Barta's bound for the XXZ model on a 4×5 grid

For 20 spins 1/2, H = Σ (SᵢˣSⱼˣ + SᵢʸSⱼʸ + 0.5 SᵢᶻSⱼᶻ) over 31 bonds: the path 1–2–…–5, the path 6–7–…–10, the path 11–12–…–15, the path 16–17–…–20, 1–6, 2–7, 3–8, 4–9, 5–10, 6–11, 7–12, 8–13, 9–14, 10–15, 11–16, 12–17, 13–18, 14–19, 15–20. Bound the lowest energy E with total Sᶻ = 0, and the step from E to the lowest energy with Sᶻ = 1.

Bounds are rounded outwards (lower ones down, upper ones up) unless marked “about”, and the stars' minima are rounded down. Errors and the step's range come from the printed bounds.

Rotating the sublattice {1,3,5,7,9,11,13,15,17,19} by π about z (Marshall) makes every exchange element −1/2, so E ≥ min Hψ/ψ for any ψ > 0 on the 184,756 configurations with 10 spins down. If a counts antiparallel bonds, ψ = 1 has Hψ/ψ = 3.875 − 0.75a. As a is at most 31 and averages 31×2×10×10/(20×19) = 310/19, −19.375 ≤ E ≤ −8.361.

Take ψ = tᵃ with t = 1.2. Exchanging an antiparallel bond's spins adds −½t^(the change in a) to the diagonal energy. The worst configuration at 13 of the 25 values of a:
a | configurations | down spins of the worst | Hψ/ψ
31 | 2 | {1,3,5,7,9,11,13,15,17,19} | −3.875 − ½(8t⁻³ + 6t⁻⁴ + 10t⁻⁵ + 7t⁻⁶) ≥ −10.819
27 | 36 | {1,3,5,7,9,12,13,15,16,19} | −2.875 − ½(2t + 5t⁻¹ + t⁻² + 6t⁻³ + 6t⁻⁴ + 5t⁻⁵ + 2t⁻⁶) ≥ −11.029
25 | 264 | {1,3,5,7,9,11,14,15,17,18} | −2.375 − ½(t² + 3t + 1 + 2t⁻¹ + 2t⁻² + 9t⁻³ + 5t⁻⁴ + 2t⁻⁵) ≥ −11.135
23 | 1340 | {1,3,5,8,9,11,12,15,17,19} | −1.875 − ½(4t² + 3 + 4t⁻¹ + 3t⁻² + 8t⁻³ + t⁻⁴) ≥ −11.520
21 | 5642 | {1,3,5,8,11,12,14,15,17,19} | −1.375 − ½(2t² + 10 + 8t⁻¹ + t⁻²) ≥ −11.496
19 | 15,836 | {2,4,5,6,7,13,14,15,16,18} | −0.875 − ½(5t² + 4t + 6 + 4t⁻¹) ≥ −11.542
17 | 26,932 | {2,3,5,11…16,19} | −0.375 − ½(t⁶ + t⁴ + 2t² + 6t + 3 + 4t⁻¹) ≥ −11.112
15 | 25,666 | {1,5…10,17,18,19} | 0.125 − ½(2t⁴ + 2t³ + 3t² + 8t) ≥ −10.637
13 | 12,628 | {1,2,5,7,10,12,13,15,17,18} | 0.625 − ½(2t⁵ + 2t⁴ + 2t³ + 3t² + 4t) ≥ −10.225
11 | 3480 | {2,3,5,7,8,10,12,13,17,18} | 1.125 − ½(t⁶ + 2t⁵ + 2t⁴ + 2t³ + 2t² + 2t) ≥ −9.298
9 | 604 | {1,4,5,6,9,10,11,14,15,16} | 1.625 − ½(t⁶ + 2t⁵ + 2t⁴ + 4t³) ≥ −7.886
7 | 68 | {1,2,5,6,7,10,11,12,16,17} | 2.125 − ½(2t⁶ + 2t⁴ + 2t³ + t²) ≥ −5.383
5 | 6 | {1…10} | 2.625 − ½(3t⁶ + 2t⁴) ≥ −3.928
The other values of a give at least −11.411, so E ≥ −11.542. Raising t worsens the row a = 19, and lowering it a = 23. Numerically, those values of a hold 13% and 8.7% of the true state's weight.

For comparison, a star of d bonds with Sᶻ = m has its lowest level at −Δ/4 − ½√((d+1)²/4 + (Δ² − 1)m²) if |m| ≤ (d − 1)/2, where Δ = 0.5 is the zz coupling. Its polarized states, at Δd/4, lie higher. H is the sum of the stars of 2, 3 and 4 bonds around {1,3,5,7,9,11,13,15,17,19}, with the minima −0.125 − ½√(1.5² − 0.75×0.5²), −0.125 − 4/4 and −0.125 − ½√(2.5² − 0.75×0.5²), so E ≥ −2×0.844 − 5×1.125 − 3×1.357 = −11.384.

The eigenvector certifies −10.07013 ≤ E ≤ −10.07012. Barta's and Rayleigh's bounds, each optimized, with parameters counted after symmetry and errors relative to that upper end:
  tᵃ (1 parameter, 0.4 s): −11.529 (14%) and −9.710 (3.6%)
  a factor per bond (10 parameters, 0.8 s): −11.139 (11%) and −9.803 (2.7%)
  + pairs at distance 2 (23 parameters, 1 s): −10.818 (7.4%) and −9.978 (0.91%)
  + all pairs (50 parameters, 5 s): −10.530 (4.6%) and −10.034 (0.36%)
Rayleigh's best t is about 1.262, and at its unrounded value Barta's bound is about −12.3.

With 9 spins down, such functions give [−10.316, −9.85]. So by them alone the step lies between −10.316 + 10.034 = −0.282 and −9.85 + 10.53 = 0.68, which doesn't even show its sign. That sector's eigenvector certifies [−9.87513, −9.87512], and the two eigenvectors narrow the difference to [0.19499, 0.19501].